Barta's bound for the XXZ model on a polyhedron of 12 triangles and 3 quadrilaterals

For 11 spins 1/2, H = Σ (−SᵢˣSⱼˣ − SᵢʸSⱼʸ − 0.5 SᵢᶻSⱼᶻ) over 24 bonds: the path 1–2–…–11, 1–4, 1–6, 2–6, 2–7, 2–9, 2–10, 3–10, 4–6, 4–10, 4–11, 5–8, 6–8, 8–10, 8–11. Bound the lowest energy E with total Sᶻ = 1/2, and the step from E to the lowest energy with Sᶻ = 3/2.

Bounds are rounded outwards (lower ones down, upper ones up) unless marked “about”, and the stars' minima are rounded down. Errors and the step's range come from the printed bounds.

Every exchange element is −1/2, though the graph has odd loops, so E ≥ min Hψ/ψ for any ψ > 0 on the 462 configurations with 5 spins down. If a counts antiparallel bonds, ψ = 1 has Hψ/ψ = −3 − 0.25a. As a is at most 18 and averages 24×2×5×6/(11×10) = 144/11, −7.5 ≤ E ≤ −6.272.

Take ψ = tᵃ with t = 1.06. Exchanging an antiparallel bond's spins adds −½t^(the change in a) to the diagonal energy. The worst configuration at each a:
a | configurations | down spins of the worst | Hψ/ψ
18 | 1 | {2,4,6,8,10} | 1.5 − ½(6t⁻¹ + 12t⁻³) ≥ −6.368
17 | 6 | {2,3,4,6,8} | 1.25 − ½(t + 5t⁻¹ + 2t⁻² + 6t⁻³ + t⁻⁴ + 2t⁻⁵) ≥ −6.191
16 | 30 | {3,4,6,8,9} | 1 − ½(2t + 1 + 8t⁻¹ + 2t⁻² + 3t⁻³) ≥ −6.484
15 | 74 | {2,4,5,6,10} | 0.75 − ½(t³ + t² + 2t + 1 + 7t⁻¹ + 3t⁻³) ≥ −6.529
14 | 96 | {3,4,5,7,9} | 0.5 − ½(6t + 2 + 6t⁻¹) ≥ −6.511
13 | 84 | {3,4,5,6,9} | 0.25 − ½(2t³ + t² + 4t + 2 + 4t⁻¹) ≥ −6.510
12 | 78 | {2…6} | −½(t⁵ + t⁴ + 2t³ + t² + 2t + 1 + 3t⁻¹ + t⁻³) ≥ −6.449
11 | 54 | {3,5,6,7,8} | −0.25 − ½(t⁴ + 5t³ + 2t² + t + 2t⁻¹) ≥ −6.456
10 | 21 | {1,2,4,5,6} | −0.5 − ½(t⁶ + t⁵ + t⁴ + 2t³ + t² + 2t + 2t⁻¹) ≥ −6.266
9 | 18 | {1,3,4,5,6} | −0.75 − ½(t⁶ + 2t⁵ + t⁴ + 3t³ + t² + t) ≥ −6.308
So E ≥ −6.529. Raising t worsens the row a = 14, and lowering it a = 15. Numerically, those values of a hold 23% and 20% of the true state's weight.

For comparison, a star of d bonds with Sᶻ = m has its lowest level at −Δ/4 − ½√((d+1)²/4 + (Δ² − 1)m²) if |m| ≤ (d − 1)/2, where Δ = −0.5 is the zz coupling. Its polarized states, at Δd/4, lie higher. H is half the sum of the stars of 3 and 6 bonds around every site, with the minima 0.125 − 4/4 and 0.125 − ½√(3.5² − 0.75×0.5²), so E ≥ ½(−6×0.875 − 5×1.612) = −6.655.

The eigenvector certifies −6.32275 ≤ E ≤ −6.32274. Barta's and Rayleigh's bounds, each optimized, with parameters counted after symmetry and errors relative to that upper end:
  tᵃ (1 parameter): −6.522 (3.2%) and −6.3182 (0.072%)
  a factor per bond and site (5 parameters): −6.460 (2.2%) and −6.3203 (0.039%)
  + pairs at distance 2 (9 parameters): −6.345 (0.35%) and −6.32270 (<0.001%)
Rayleigh's best t is about 1.056, and at its unrounded value Barta's bound is about −6.54.

With 4 spins down, such functions give [−6.135, −6.11144]. So by them alone the step lies between −6.135 + 6.3227 = 0.1877 and −6.11144 + 6.345 = 0.23356. That sector's eigenvector certifies [−6.11151, −6.11150], and the two eigenvectors narrow the difference to [0.21123, 0.21125].